A sum of squares for the transverse-field Ising model on an infinite chain with third-neighbour bonds

Each site has a spin ½ with Pauli matrices X, Y, Z, and a string is a product of these. H is the sum of h over all shifts of the site numbers. Enclose the ground-state energy per site, e₀, for
  (a) h = 4Z₁Z₂ + 4Z₁Z₄ − X₁
  (b) h = −3Z₁Z₂ − Z₁Z₄ − X₁

Bounds are rounded outwards (lower ones down, upper ones up). Unless stated otherwise, percentages come from the rounded numbers as printed.

(a) Giving each term its own lowest eigenvalue, e₀ ≥ −9. The aim is to write the energy as a constant plus squares A†A, whose means cannot be negative. H is unchanged by shifts. Average the ground state over them, and write ≃ between operators that then have equal means. In A†A, two strings with real coefficients leave a cross term only if they commute, and a relative factor i reverses that. Take
  A₁ = 8Z₁Z₂ − iZ₁Y₂ + 4Z₁Z₃ + 4Z₁Z₅
    A₁†A₁ = 97 − 16X₂ + 64Z₂Z₃ + 64Z₂Z₅ + 32Z₃Z₅ ≃ 97 − 16X₁ + 64Z₁Z₂ + 64Z₁Z₄ + 32Z₁Z₃
Let W = A₁†A₁, and compare it with the energy term by term:
operator | coefficient in W | in 16h
Z₁Z₂ | 64 | 64
Z₁Z₄ | 64 | 64
X₁ | −16 | −16
Z₁Z₃ | 32 | 0
1 | 97 | 0
So 16h ≃ W − 97 − 32Z₁Z₃. As ⟨W⟩ ≥ 0 and no string's mean exceeds 1 in size, e₀ ≥ (−97 − 32)/16 = −129/16 = −8.0625.

For an upper bound, take the uniform mixture with Z₁Z₂ = Z₂Z₃ = −1, repeated every two sites. Only products of the fixed strings have nonzero means, so ⟨Z₁Z₄⟩ = ⟨Z₂Z₅⟩ = −1, ⟨X₁⟩ = ⟨X₂⟩ = 0. The terms of h and of its shift by 1 give e₀ ≤ [4·(−1) + 4·(−1) + 4·(−1) + 4·(−1)]/2 = −8.

Hence −8.0625 ≤ e₀ ≤ −8, a gap of 0.78% of the trial energy's depth below the spectrum's mean (at 0). A ring of 12 sites gives −8.031 (uncertified).

(b) Term by term, e₀ ≥ −5. Average as before. Take
  A₁ = Y₁Z₂ − Y₁Z₄
    A₁² = 2 − 2Z₂Z₄ ≃ 2 − 2Z₁Z₃
  A₂ = 6 + Z₂Z₃ − 9Z₃Z₄ + 2iZ₃Y₄ + 2Z₁Z₃
    A₂†A₂ = 126 + 12Z₂Z₃ − 108Z₃Z₄ + 24Z₁Z₃ − 18Z₂Z₄ + 4Z₁Z₂ − 36X₄ − 36Z₁Z₄ ≃ 126 − 92Z₁Z₂ + 6Z₁Z₃ − 36X₁ − 36Z₁Z₄
Let W = 3A₁² + A₂†A₂:
operator | in W | in 36h
Z₁Z₂ | −92 | −108
Z₁Z₄ | −36 | −36
X₁ | −36 | −36
Z₁Z₃ | 3·(−2) + 6 = 0 | 0
1 | 3·2 + 126 = 132 | 0
So 36h ≃ W − 132 − 16Z₁Z₂. Thus e₀ ≥ (−132 − 16)/36 = −37/9 ≥ −4.1112.

For an upper bound, take the uniform mixture with Z₁Z₂ = Z₂Z₃ = 1, repeated every two sites. Then ⟨Z₁Z₄⟩ = ⟨Z₂Z₅⟩ = 1, ⟨X₁⟩ = ⟨X₂⟩ = 0. The terms of h and of its shift by 1 give e₀ ≤ [−3 − 1 − 3 − 1]/2 = −4.

Hence −4.1112 ≤ e₀ ≤ −4, a gap of 2.8% of the trial energy's depth below the spectrum's mean (at 0). A ring of 12 sites gives −4.063. Of the unrounded lower bound's slack in that ring, in shares rounded to add up, the squares in turn hold 6%, 80%, and the leftover terms 14%.